A two-dimensional donor in a disc with a magnetic field and a flux line: Temple and Lehmann bounds

In effective atomic units, H = ½(−i∇ + A)² − 1/r acts in the 2D continuum region r < 6, with ψ = 0 at r = 6. The vector potential A_φ = 0.025r + 0.25/r describes a uniform field B = 0.05 and a line of 0.25 flux quanta at the centre. States go as e^(imφ). The wave function is regular at r = 0. Enclose E, the lowest level with m = −1. Levels are counted within that sector.

Bounds, including intermediate ones, are rounded outwards (lower ones down, upper ones up). Gaps and percentages come from the printed numbers.

If E < ρ ≤ E₂, the second level, then (H − E)(H − ρ) ≥ 0. That gives Temple's E ≥ ⟨H⟩ − variance/(ρ − ⟨H⟩) whenever ⟨H⟩ < ρ. Here ½(m/r + A_φ)² = (9/32)/r² − 0.01875 + 0.0003125r², so the kinetic energy has angular momentum 3/4. The terms −0.01875 + 0.0003125r² are at least −0.0188. Removing the wall at r = 6 lowers every level, to the Coulomb level n = 3/4 + 3/2 = 9/4, so E₂ ≥ −1²/(2·2.25²) − 0.0188 ≥ −0.1176. A share 0.72 of the kinetic energy holds −1/r above its level n = 5/4, −0.32/0.72. The other 0.28 sees the empty cavity, whose second level exceeds 0.6146, so E₂ ≥ 0.28·0.6146 − 0.32/0.72 − 0.0188 ≥ −0.2912. The tangent 1/r ≤ (9/32)/r² + 8/9 turns the empty cavity's Bessel order 3/4 into 0. That function's second positive zero exceeds 5.52, so E₂ ≥ 5.52²/72 − 8/9 − 0.0188 ≥ −0.4845. Rounding down, take ρ = −0.12.

Put r = 6x and write the radial function as r^(3/4) f(x). On 0 < x < 1,
  Hf = [−100x f″ − 250f′ − (1200 + 135x − 81x³)f]/(7200x).
The measure is x^(5/2) dx, and f needs f(1) = 0. The first four basis functions are
  f₁ = 1 − x,  Hf₁ = −(19/144)/x + 71/480 + (3/160)x + (9/800)x² − (9/800)x³
  f₂ = x − x²,  Hf₂ = −(5/144)/x − 5/72 + (71/480)x + (3/160)x² + (9/800)x³ − (9/800)x⁴
  f₃ = x² − x³,  Hf₃ = −7/72 + (1/48)x + (71/480)x² + (3/160)x³ + (9/800)x⁴ − (9/800)x⁵
  f₄ = x³ − x⁴,  Hf₄ = −(3/16)x + (5/36)x² + (71/480)x³ + (3/160)x⁴ + (9/800)x⁵ − (9/800)x⁶
i, j | ⟨fᵢ, fⱼ⟩ | ⟨fᵢ, Hfⱼ⟩ | ⟨Hfᵢ, Hfⱼ⟩
1, 1 | 16/693 | −65491/13513500 | ≈0.00210912401
1, 2 | 16/1287 | −1255853/689188500 | ≈0.00104949789
2, 2 | 16/2145 | ≈−4.51125452e-4 | ≈7.29661860e-4
1, 3 | 16/2145 | ≈−7.71792439e-4 | ≈6.80566922e-4
2, 3 | 16/3315 | 24677/2618916300 | ≈6.70278062e-4
3, 3 | 16/4845 | 124897/446185740 | ≈7.56707143e-4
1, 4 | 16/3315 | −7519/22383900 | ≈5.51053947e-4
2, 4 | 16/4845 | 708049/4015671660 | ≈6.79050816e-4
3, 4 | 16/6783 | ≈3.67157494e-4 | ≈8.42443764e-4
4, 4 | 16/9177 | 167147/390022500 | ≈9.81580993e-4

Alone, f₁ has ⟨H⟩ = −65491/312000 ≈ −0.2099 and variance 0.04729. Subtracting 0.04729/0.0899 ≈ 0.526 gives E ≥ −0.736.
The 2×2 secular equation ε² + 0.0712048ε − 0.0642106 ≈ 0 has roots −0.29148 and 0.22029 (rounded up), so E ≤ −0.29148. Lehmann's vector, which maximizes the Temple bound, is near
  f = 3f₁ − 2f₂ = 3 − 5x + 2x²,
  Hf = −(47/144)/x + 839/1440 − (23/96)x − (3/800)x² − (9/160)x³ + (9/400)x⁴,
with ⟨H⟩ ≈ −0.266 and variance 0.03430. Subtracting 0.03430/0.146 ≈ 0.235 gives E ≥ −0.501.
The 3×3 secular equation ε³ − 0.802831ε² − 0.256047ε + 0.0355356 ≈ 0 has roots −0.32435, 0.10744 and 1.0198 (rounded up), so E ≤ −0.32435. Lehmann's vector is near
  f = 5f₁ − 9f₂ + 5f₃ = 5 − 14x + 14x² − 5x³,
  Hf = −(25/72)/x + 253/288 − (17/15)x + (301/480)x² − (51/800)x³ + (63/400)x⁴ − (9/160)x⁵,
with ⟨H⟩ ≈ −0.3125 and variance 0.02186. Subtracting 0.02186/0.1925 ≈ 0.1136 gives E ≥ −0.427.
The 4×4 secular equation ε⁴ − 2.902221ε³ + 1.098960ε² + 0.5260136ε − 0.06341816 ≈ 0 has roots −0.33090, 0.10397, 0.78714 and 2.3421 (rounded up), so E ≤ −0.33090. Lehmann's vector is near
  f = 12f₁ − 36f₂ + 42f₃ − 17f₄ = 12 − 48x + 78x² − 59x³ + 17x⁴,
  Hf = −(1/3)/x + 23/120 − (83/80)x + (11921/3600)x² − (5441/2400)x³ + (447/800)x⁴ − (531/800)x⁵ + (153/800)x⁶,
with ⟨H⟩ ≈ −0.32934 and variance 0.004735. Subtracting 0.004735/0.2093 ≈ 0.02262 gives E ≥ −0.3520.

More polynomials close the gap, which is given relative to Δ = E₂ − E ≈ 0.436:
functions | Ritz upper | Temple with Ritz's vector | Lehmann lower | gap/Δ | seconds
1 | −0.20 | −0.74 | −0.74 | 1.2 | 0.002
2 | −0.29 | −0.59 | −0.50 | 0.48 | 0.002
3 | −0.324 | −0.444 | −0.420 | 0.22 | 0.003
4 | −0.330 | −0.355 | −0.351 | 0.048 | 0.004
6 | −0.331634 | −0.331792 | −0.331724 | 2.1e-4 | 0.01
8 | −0.331636469 | −0.331636689 | −0.331636569 | 2.3e-7 | 0.01
11 | −0.3316364707390 | −0.3316364707410 | −0.3316364707398 | 1.8e-12 | 0.02

The lower bound that each floor gives, with four functions (the last is min Hψ/ψ for a polynomial with one node):
floor | ρ | Lehmann
free atom | −0.1176 | −0.3501
shared kinetic energy | −0.2912 | −0.4365
inverse-square tangent | −0.4845 | no bound
local energy | 0.103 | −0.3390
At ρ = −0.12, raising the lower bound from −0.351 to −0.3316364707398 closes 92% of the 4-function gap.

Local-energy bounds on the lowest level at five values of m:
m | lower | upper
1 | −0.08902 | −0.08901
0 | −0.88224 | −0.88223
−1 | −0.33164 | −0.33163
−2 | −0.03418 | −0.03417
−3 | 0.17478 | 0.17479
So E lies above the lowest level of m = 0, and below every level of m = 1, −2 and −3.